Ground-state bootstrap of three planar rotors with gear-like coupling

The angles φⱼ have period 2π, and nⱼ = −i ∂/∂φⱼ has no cut-off. H = 2n₁² + n₂² + n₃² + V, with
  V = −cos 2φ₁ − cos 2φ₂ − cos 2φ₃ − 0.5 cos(2φ₁ + φ₂) − 0.5 cos(2φ₁ + φ₃).
Bound the ground energy E₀ on both sides.

Bounds are rounded outwards (lower ones down, upper ones up). Gaps and growth factors come from the printed numbers.

The ground state is invariant under φ₁ → φ₁ + π, (φ₁, φ₂, φ₃) → (−φ₁, −φ₂, −φ₃) and (φ₂, φ₃) → (φ₃, φ₂). For an angle θ, write i[H, θ] = 2κm with [θ, m] = i, and V′ = i[m, V]. The stationarity of m sin tθ is the recursion 2κt⟨m cos tθ m⟩ = ⟨V′ sin tθ⟩ − ½κt³⟨cos tθ⟩. For instance, at t = 1:
  θ = 2φ₁ + φ₂: κ = 9, m = (4n₁ + n₂)/9, V′ = (16 sin 2φ₁ + 4 sin 2φ₂ + 9 sin(2φ₁ + φ₂) + 8 sin(2φ₁ + φ₃))/18
    ⟨m cos θ m⟩ = (9 + 16⟨cos φ₂⟩ + 8⟨cos(φ₂ − φ₃)⟩ − 162⟨cos(2φ₁ + φ₂)⟩ + 4⟨cos(2φ₁ − φ₂)⟩ − 16⟨cos(4φ₁ + φ₂)⟩ − 4⟨cos(2φ₁ + 3φ₂)⟩ − 9⟨cos(4φ₁ + 2φ₂)⟩ − 8⟨cos(4φ₁ + φ₂ + φ₃)⟩)/648
  θ = 2φ₁: κ = 8, m = 0.5n₁, V′ = sin 2φ₁ + 0.5 sin(2φ₁ + φ₂) + 0.5 sin(2φ₁ + φ₃)
    ⟨m cos θ m⟩ = (2 + ⟨cos φ₂⟩ + ⟨cos φ₃⟩ − 16⟨cos 2φ₁⟩ − 2⟨cos 4φ₁⟩ − ⟨cos(4φ₁ + φ₂)⟩ − ⟨cos(4φ₁ + φ₃)⟩)/64
  θ = 2φ₂: κ = 4, m = 0.5n₂, V′ = sin 2φ₂ + 0.25 sin(2φ₁ + φ₂)
    ⟨m cos θ m⟩ = (4 − 16⟨cos 2φ₂⟩ + ⟨cos(2φ₁ − φ₂)⟩ − 4⟨cos 4φ₂⟩ − ⟨cos(2φ₁ + 3φ₂)⟩)/64

For a real periodic F, H is the local energy ε = (H exp F)/exp F plus a positive form in the operators ∂ⱼ − ∂ⱼF. Take
  F = 0.12 cos 2φ₁ + 0.21 cos 2φ₂ + 0.21 cos 2φ₃ + 0.05 cos(2φ₁ + φ₂) + 0.05 cos(2φ₁ + φ₃)
  ∂₁F = −0.24 sin 2φ₁ − 0.1 sin(2φ₁ + φ₂) − 0.1 sin(2φ₁ + φ₃)
  ∂₂F = −0.42 sin 2φ₂ − 0.05 sin(2φ₁ + φ₂)
  ∂₃F = −0.42 sin 2φ₃ − 0.05 sin(2φ₁ + φ₃)
  ε = −0.2565 − 0.048 cos φ₂ − 0.048 cos φ₃ − 0.04 cos 2φ₁ − 0.16 cos 2φ₂ − 0.02 cos(φ₂ − φ₃) − 0.16 cos 2φ₃ − 0.05 cos(2φ₁ + φ₂) − 0.05 cos(2φ₁ + φ₃) − 0.021 cos(2φ₁ − φ₃) − 0.021 cos(2φ₁ − φ₂) + 0.0576 cos 4φ₁ + 0.0882 cos 4φ₂ + 0.0882 cos 4φ₃ + 0.048 cos(4φ₁ + φ₂) + 0.048 cos(4φ₁ + φ₃) + 0.021 cos(2φ₁ + 3φ₂) + 0.021 cos(2φ₁ + 3φ₃) + 0.01125 cos(4φ₁ + 2φ₂) + 0.02 cos(4φ₁ + φ₂ + φ₃) + 0.01125 cos(4φ₁ + 2φ₃)
A sum of squares proves ε ≥ −0.86, so E₀ ≥ −0.86.

At level L, an operator O combines products of up to L of V's exponentials, and of up to L − 1 with one nⱼ. Every state has ⟨O†O⟩ ≥ 0, and the ground state is stationary and has ⟨O†[H, O]⟩ ≥ 0 too. The least and greatest ⟨H⟩ that they allow bound E₀, by exactly checked semidefinite duals. The gap is from the lower bound to the best trial energy, relative to the energy gained from V, −E₀ ≈ 0.341.

L | operators | lower, from ⟨O†O⟩ alone | lower | upper | gap | seconds
1 | 14 | −0.819 | −0.501 | none | 0.47 | 0.08
2 | 94 | −0.357 | −0.3423 | 2.622 | 0.0035 | 7

Trial states give E₀ ≤ −0.314 (a product state) and E₀ ≤ −0.3411 (all |nⱼ| ≤ 9). The bootstrap's upper bound can't pass about 0.44, the ground energy with n shifted by (0.5, 0.5, 0.5), whose commutators are the same. With constraints left out at level 2:

restriction | lower | distance from the best trial energy grows by
no exponential multiplies an nⱼ | −0.357 | ×13
only multiples of one term's angle | −0.383 | ×35
⟨O†[H, O]⟩ ≥ 0 only at level 1, stationarity kept | −0.3478 | ×5.6

The constraints bound other means too. The last two columns are uncertified.

mean of | certified at level 2, with ⟨H⟩ ≤ the trial energy | an optimum of ⟨O†O⟩ ≥ 0 at level 1 | product state
cos(2φ₁ + φ₂) | [0.067, 0.085] | 0.33 | 0.020
cos 2φ₁ | [0.132, 0.146] | 0.35 | 0.14
cos 2φ₂ | [0.235, 0.251] | 0.39 | 0.24
n₁² | [0.0476, 0.0559] | 0.14 | 0.040